A ground-state bootstrap for a spin-½ chain with XXZ, ZX and X terms

Each site n ∈ ℤ has a spin ½, with Pauli matrices Xₙ, Yₙ, Zₙ, and

H = Σₙ [−XₙXₙ₊₁Zₙ₊₂ − 0.5 ZₙXₙ₊₁ − 0.25 Xₙ].

Without a trial state, bound ⟨ZₙXₙ₊₂⟩ and the energy per site, e, in every translation-invariant ground state.

Bounds are rounded outwards (lower ones down, upper ones up). Widths and percentages come from the printed bounds.

A ground state is stationary and no local operator A can lower its energy, so ⟨[H, A]⟩ = 0 and ⟨A†[H, A]⟩ ≥ 0. Here

[H, Xₙ] = 2i(−0.5YₙXₙ₊₁ − Xₙ₋₂Xₙ₋₁Yₙ),
[H, Yₙ] = 2i(−0.25Zₙ − 0.5Zₙ₋₁Zₙ + 0.5XₙXₙ₊₁ + Xₙ₋₂Xₙ₋₁Xₙ − Xₙ₋₁ZₙZₙ₊₁ − ZₙXₙ₊₁Zₙ₊₂),
[H, Zₙ] = 2i(0.25Yₙ + 0.5Zₙ₋₁Yₙ + Xₙ₋₁YₙZₙ₊₁ + YₙXₙ₊₁Zₙ₊₂).

A semidefinite program over locally translation-invariant density matrices on four spins gives only ⟨ZₙXₙ₊₂⟩ ≥ −1. Each line adds one equation, or the real part of one inequality, rescaled and with its strings translated to the origin. It was picked for its gain and brevity, from up to 12 violated ones tried at that step. Its value at the previous optimum and the program's new bound follow. Any last steps that gained almost nothing are left out.
- A = Y₁ − Y₂ − 2iZ₁X₂: ⟨5X₁ + 8Z₁ − 2X₁Z₂ + 12Z₁X₂ + 8Z₁X₃ + 20X₁X₂Z₃ − 4X₁Z₂X₃ − 8Y₁Y₂Z₃ + 4Z₁Z₂Z₃⟩ ≥ 0 (was −8.00), and now ⟨ZₙXₙ₊₂⟩ ≥ −0.948.
- A = Z₁Y₂X₃: ⟨Y₁Y₂X₃ − 4Y₁Z₂Y₃ − Z₁Z₂X₃ − 4Z₁Z₂Z₄⟩ = 0 (was −1.18), and now ⟨ZₙXₙ₊₂⟩ ≥ −0.942.
- A = 2X₂ − iY₁Z₂ − 2iZ₁Y₂: ⟨9X₁ + 17Z₁X₂ + 12Z₁X₃ + 22X₁X₂Z₃ − 8X₁Z₂X₃ + 8X₁X₃Z₄⟩ ≥ 0 (was −5.08), and now ⟨ZₙXₙ₊₂⟩ ≥ −0.915.
- A = X₂ − iZ₁Y₂: ⟨X₁ + 4Z₁X₂ + 2Z₁X₃ + 4X₁X₂Z₃⟩ ≥ 0 (was −0.17), and now ⟨ZₙXₙ₊₂⟩ ≥ −0.912.

Starting afresh from ⟨ZₙXₙ₊₂⟩ ≤ 1:
- A = 2X₂ − iY₁Z₂ + 2iZ₁Y₂: ⟨X₁ + 17Z₁X₂ − 12Z₁X₃ + 22X₁X₂Z₃ − 8X₁Z₂X₃ − 8X₁X₃Z₄⟩ ≥ 0 (was −12.00), and now ⟨ZₙXₙ₊₂⟩ ≤ 0.916.
- A = Z₁Y₂: ⟨2Z₁ − Y₁Y₂ + Z₁Z₂ − 2Z₁X₂X₃ − 2Z₁Y₂Y₃ + 4Z₁Z₂X₃Z₄⟩ = 0 (was 0.56), and now ⟨ZₙXₙ₊₂⟩ ≤ 0.912.

Starting afresh from e ≤ 1.019:
- A = 3Y₂ + iZ₁Z₂: ⟨11X₁ − 6Z₁ + 40Z₁X₂ + 116X₁X₂Z₃ − 24X₁Y₂Y₃ − 24Z₁X₃Z₄⟩ ≥ 12 (was −142.35), and now e ≤ 0.237.
- A = Y₂ − 2iZ₁Z₂: ⟨9X₁ + 4Z₁ + 20Z₁X₂ + 44X₁X₂Z₃ + 16X₁Y₂Y₃ + 16Z₁X₃Z₄⟩ ≥ −8 (was −27.47), and now e ≤ 0.151.
- A = Z₁X₂ − 3iZ₁Y₂: ⟨31X₁ + 6X₁Z₂ + 58Z₁X₂ + 40X₁X₂Z₃ + 12Z₁X₂Z₃⟩ ≥ 0 (was −51.27), and now e ≤ 0.048.

The state may be averaged over complex conjugation and over the Pauli strings that commute with H, which settles many equations. With the remaining ones that fit the window (for single strings A within it), and the inequalities of all A on k adjacent spins, the bounds are as follows. Widths are those of e, relative to the estimate |e| ≈ 0.92823 from the trial state below.

spins | k | equations | ⟨ZₙXₙ₊₂⟩ | e | width / |e| | time
3 | 1 | 1 | −1 to 1 | −1.217 to 0.163 | 149% | 0.06 s
4 | 2 | 6 | −0.839 to 0.838 | −1.000 to −0.195 | 87% | 0.1 s
5 | 3 | 28 | −0.496 to 0.478 | −0.9447 to −0.510 | 47% | 2 s
6 | 3 | 121 | −0.441 to 0.434 | −0.9447 to −0.518 | 46% | 22 s

A matrix-product state of bond dimension 32 has ⟨ZₙXₙ₊₂⟩ = 0.3809 and proves e ≤ −0.92823. On five spins:

conditions | ⟨ZₙXₙ₊₂⟩
equations only | −0.669 to 0.672
equations, k = 1 | −0.667 to 0.671
equations, k = 2 | −0.631 to 0.607
equations, k = 3 | −0.496 to 0.478
e ≤ −0.92823 only | 0.099 to 0.495
equations, k = 3, e ≤ −0.92823 | 0.201 to 0.415

The interval from commutators, of width 0.974, is 2.5 times wider than the one from the trial energy, of width 0.396. On five spins positivity alone gives e ≥ −0.9460, and commutators raise that to −0.9447, closing about 7% of its gap to −0.92823. Without a trial state, the best bounds are −0.441 ≤ ⟨ZₙXₙ₊₂⟩ ≤ 0.434 and −0.9447 ≤ e ≤ −0.518. They come from the first table's row for six spins. The programs' certificates are not printed.